Certifying the spin gap of a C₁₀H₁₀ hydrocarbon with one pentagon in the Pariser–Parr–Pople model

The molecule is C₁₀H₁₀, with the SMILES C=CC(=C)C1=CC=CC1=C. Its 10 carbons, numbered in that order, have one π orbital each, and the 10 bonds are 1–2–3–4, 5–6–7–8–9–10, 3–5 and 5–9. The Hamiltonian is H = −Σ tᵢⱼhᵢⱼ + U Σ nᵢ↑nᵢ↓ + Σ Vᵢⱼ(nᵢ − 1)(nⱼ − 1), where hᵢⱼ = Σσ (c†ᵢσ cⱼσ + h.c.) hops along a bond. The hopping tᵢⱼ is 2.2 eV on 2–3, 3–5, 5–9, 6–7 and 8–9, and 2.6 eV on the other bonds, with U = 11.26 eV. The geometry is idealized as flat, with bonds of 1.4 Å, regular rings, radial bonds from the rings and 120° angles in the chains; 1–2–3–5 and 2–3–5–9 are trans. The last sum has each pair of atoms once. At r Å apart, Vᵢⱼ is Ohno's form U/√(1 + (Ur/14.4)²) rounded to 0.01 eV, which at the shortest distances gives 7.59 eV at 1.40 Å, 5.54 eV at 2.265 Å and 5.25 eV at 2.425 Å.

For 10 π electrons in this finite lattice model, E(S) is the lowest energy with total spin S. Which spin lies lowest, and by how much?

Bounds are rounded outwards (lower ones down, upper ones up). Gaps and percentages come from the rounded numbers.

The Hückel levels are −5.412, −4.001, −2.429, −2.158, −1.237, 0.767, 1.811, 3.445, 4.141 and 5.073 eV, so 10 free electrons close a shell below a gap of 2.004 eV. Atom by atom, the frontier orbitals are (0.29, 0.14, −0.26, −0.56, 0.37, 0.38, −0.23, −0.43, 0.03, 0.06) at −1.237 eV and (0.09, −0.03, −0.10, 0.33, −0.33, 0.34, 0.27, −0.37, −0.19, 0.64) at 0.767 eV. The odd ring on atoms 5, 6, 7, 8 and 9 puts the graph outside Lieb's theorem. The table has the first four of the six possible spins.

S | multiplets | free electrons | E(S) ≤ (Lanczos vector)
0 | 19,404 | −30.47 | −21.914
1 | 29,700 | −28.47 | −20.143
2 | 12,375 | −24.50 | −17.195
3 | 1,925 | −18.63 | −12.692

The trial states suggest Δ = E(1) − E(0) ≈ 1.771 eV, but a positive lower bound on Δ needs a lower bound on E(1) above −21.914 eV. We minimize ⟨H⟩ over moments for which ⟨A†B⟩ is a positive semidefinite matrix, and verify the dual solution in interval arithmetic. The sector enters as ⟨A†Z⟩ = 0 for Z = Σnᵢ − 10 and the total Sᶻ − S and S⁺, which annihilate a multiplet's top state. Rung 0 draws A and B from 1, cᵢσ, nᵢ, nᵢ↑nᵢ↓, cᵢ↑cᵢ↓ and the spins Sᵢ, and each later rung adds a family, all together with adjoints, spin-rotated images and i ↔ j.

rung | added | moments | seconds | E(0) ≥ | E(1) ≥ | Δ ≥ | Δ ≤
0 | – | 335 and 615 | 0.6 | −30.230 | −28.306 | −6.392 | 10.087
1 | nᵢ↓cᵢ↑ on the 10 atoms | 470 and 885 | 0.9 | −25.181 | −23.840 | −1.926 | 5.038
2 | c†ᵢσ cⱼσ′ and cᵢσ cⱼσ′ on the 10 bonds | 1021 and 2365 | 11 | −23.023 | −21.509 | 0.405 | 2.880
3 | Sᶻᵢcⱼ↑ + S⁻ᵢcⱼ↓ on the 10 bonds | 1469 and 3261 | 21 | −22.637 | −21.153 | 0.761 | 2.494

Rung 2 is the first to prove Δ > 0, and the last bracket is 98% as wide as the expected gap. For the other spins, rung 1 without the condition on S⁺ gives E(S) ≥ −20.733 eV for all S ≥ 2. So the ground state is a singlet, and these bounds put every other spin at least 0.761 eV higher. The differences of each rung's two lower bounds, 1.341, 1.514 and 1.484 eV from rung 1 on, are only estimates. At rung 1, a rotation-invariant mixture with only ⟨S²⟩ ≥ 2 has 470 moments and gives E(1) ≥ −25.181 eV, a loss of 1.341 eV. Keeping Sᶻ = 1 but dropping the condition on S⁺ gives −23.840 eV, with no loss at these digits.

Some uncertified moments at rung 3, beside the trial states', are:

moment | S = 0, optimum | S = 0, trial | S = 1, optimum | S = 1, trial
⟨Sᶻ₁⟩ | 0.000 | 0.000 | 0.066 | 0.001
⟨Sᶻ₂⟩ | 0.000 | 0.000 | 0.014 | 0.007
⟨Sᶻ₃⟩ | 0.000 | 0.000 | 0.018 | −0.025
⟨Sᶻ₄⟩ | 0.000 | 0.000 | 0.240 | 0.202
⟨Sᶻ₅⟩ | 0.000 | 0.000 | 0.119 | 0.209
⟨Sᶻ₆⟩ | 0.000 | 0.000 | 0.130 | 0.152
⟨Sᶻ₇⟩ | 0.000 | 0.000 | 0.043 | 0.025
⟨Sᶻ₈⟩ | 0.000 | 0.000 | 0.169 | 0.253
⟨h₁₂⟩ | 1.767 | 1.790 | 1.634 | 1.774
⟨h₂₃⟩ | 0.667 | 0.612 | 0.793 | 0.626
⟨h₃₄⟩ | 1.613 | 1.687 | 1.248 | 1.414
⟨h₃₅⟩ | 0.728 | 0.606 | 0.963 | 0.932
⟨h₅₆⟩ | 1.495 | 1.595 | 1.029 | 0.755
⟨h₅₉⟩ | 0.704 | 0.589 | 0.837 | 0.809
⟨h₆₇⟩ | 0.855 | 0.725 | 1.185 | 1.374
⟨h₇₈⟩ | 1.576 | 1.673 | 1.201 | 1.045
electrons per orbital at −2.158 | 1.935 | 1.935 | 1.893 | 1.787
electrons per orbital at −1.237 | 1.862 | 1.897 | 1.120 | 1.162
electrons per orbital at 0.767 | 0.176 | 0.146 | 0.890 | 0.951
electrons per orbital at 1.811 | 0.077 | 0.085 | 0.184 | 0.124